Bounds on the magnetization of the infinite-U Hubbard model on a chain with triangles and five sites per cell at n = 7/10

Spin-½ electrons move on an infinite one-dimensional lattice with sites A, B, C, D and E in each cell, and the operators c are projected so that no site is doubly occupied. Each cell's bonds, with the far end's cell offset in brackets, are of four types:
  α: A–B, A–C
  β: B–C
  γ: B–D, C–E(1)
  δ: D–E
Coordination numbers are 2 for A, D and E, and 3 for B and C.

  H = −Σ_bonds t T_ij,

with T_ij = Σ_σ (c†_iσ c_jσ + h.c.) and n_i = n_i↑ + n_i↓. Here t = 1. There are n = 7/10 electrons per site, or 7/2 per cell. Let m be twice the total Sᶻ per site, and e(m) the lowest energy per site at that m. How large can m be in a ground state, with and without a field term −b m?

Bounds are rounded outwards (lower ones down, upper ones up). Percentages come from the printed numbers, and the percentage of saturation is rounded up.

Lower bounds come from Anderson's argument. In a symmetry-averaged state equivalent terms have equal means, so one cell of H − μ Σ n_i − 2bSᶻ has the same mean as any cluster operator h with the same total coefficient for each type of term. That mean is at least the lowest level of h over all particle numbers. The equivalent sites are B ~ C and D ~ E. The coefficients are optimized on the sites A0 B0 C0 D0 E0, and then on A0 B0 C0 D0 A1 B1 C1 D1 E1, there with T_ij and S_i·S_j allowed on further pairs (S_i the spin at i), in 9 s a point. Sites are named by position, so B1 is site B of cell 1. Upper bounds are from matrix-product states of bond dimension up to 56. The gap between the two is given relative to the energy 0.6064 that the lowest trial state gains over uncorrelated sites, filled at random. These have energy 0.

At m = 1/10, with sites numbered from 1 as listed, the coefficients on five sites, at μ = 1.26 and b = 0, round to
  h = −1.46 T_12 − 0.54 T_13 − T_23 − 2 T_24 − T_45 − 1.26 n_1 − 2.06 n_2 − 0.46 n_3 − 1.91 n_4 − 0.61 n_5 + 0.01 Sᶻ_2 − 0.01 Sᶻ_3.
With 0, 1, 2, … electrons the lowest levels are about 0.00, −4.66, −6.76, −7.601, −7.602, −6.31. The proved minimum gives e ≥ [−7.6017 + 1.26 × 3.5]/5 ≥ −0.6384. A separate certificate, not shown, has less rounded coefficients, and its own minimum over all particle numbers gives −0.6382.

At m = 1/2, the coefficients on five sites, at μ = 1.095 and b = 0.224, round to
  h = −1.109 T_12 − 0.891 T_13 − T_23 − 2 T_24 − T_45 − 1.095 n_1 − 1.831 n_2 − 0.359 n_3 − 1.594 n_4 − 0.596 n_5 − 0.448 Sᶻ_1 − 0.42 Sᶻ_2 − 0.476 Sᶻ_3 − 0.927 Sᶻ_4 + 0.031 Sᶻ_5.
The levels are about 0.00, −4.60, −6.79, −7.356, −7.356, −6.63. The proved minimum gives e ≥ [−7.3564 + 1.095 × 3.5 + 0.224 × 2.5]/5 ≥ −0.5928.

The table's other lower bounds, including all those on 9 sites, come from separate certificates that are not shown. Unless stated otherwise, what follows uses the better lower bound in each row. Full polarization is m = 7/10. Each certificate holds at every m, as a line of slope b below e(m).
m | lower bound, 5 sites | lower bound, 9 sites | upper bound | gap | the better bound's line
0 | −0.6382 | −0.6158 | −0.6064 | 1.6% | −0.6158
1/10 | −0.6382 | −0.6159 | −0.6064 | 1.6% | −0.6159
3/10 | −0.6346 | −0.6150 | −0.6064 | 1.4% | −0.6561 + 0.137m
1/2 | −0.5928 | −0.5719 | −0.5676 | 0.71% | −0.6934 + 0.243m
7/10 | −0.5402 | −0.5109 | −0.5060 | 0.81% | –
At full polarization any large enough b will do, so no line is listed.

Without a field, no line may lie above a trial energy at the ground state's m. Here the state with m = 0 reaches −0.6064, so m ≤ (−0.6064 + 0.6934)/0.243 ≤ 0.36. That is 52% of saturation at most. By convexity and spin reversal e(0) is the minimum, so full polarization costs at least −0.5109 + 0.6064 = 0.0955 and at most −0.5060 + 0.6158 = 0.1098 per site. To beat the state with m = 1/2, saturation needs b ≥ (−0.5109 + 0.5676)/0.2 ≥ 0.283.

In a field, m minimizes e − bm. A line a + sm and a trial value Φ of e − bm then require a + (s − b)m ≤ Φ.
  At b = 0.04 the state with m = 3/10 reaches −0.6184, so m ≥ (−0.6184 + 0.6158)/(0 − 0.04) ≥ 0.06 and m ≤ (−0.6184 + 0.6934)/(0.243 − 0.04) ≤ 0.37.
  At b = 0.1 the state with m = 3/10 reaches −0.6364, so m ≥ (−0.6364 + 0.6158)/(0 − 0.1) ≥ 0.20 and m ≤ (−0.6364 + 0.6934)/(0.243 − 0.1) ≤ 0.40.
  At b = 0.14 the state with m = 3/10 reaches −0.6484, so m ≥ (−0.6484 + 0.6158)/(0 − 0.14) ≥ 0.23 and m ≤ (−0.6484 + 0.6934)/(0.243 − 0.14) ≤ 0.44.
  At b = 0.2 the state with m = 1/2 reaches −0.6676, so m ≥ (−0.6676 + 0.6158)/(0 − 0.2) ≥ 0.25 and m ≤ (−0.6676 + 0.6934)/(0.243 − 0.2) ≤ 0.60.

Convexity also brackets the field that holds a given m between chords (lower limits under 0.01 are left out):
  m = 1/10: b ≤ (−0.6064 + 0.6159)/0.2 ≤ 0.05
  m = 3/10: b ≤ (−0.5676 + 0.6150)/0.2 ≤ 0.24
  m = 1/2: b ≥ (−0.5719 + 0.6064)/0.2 ≥ 0.17 and b ≤ (−0.5060 + 0.5719)/0.2 ≤ 0.33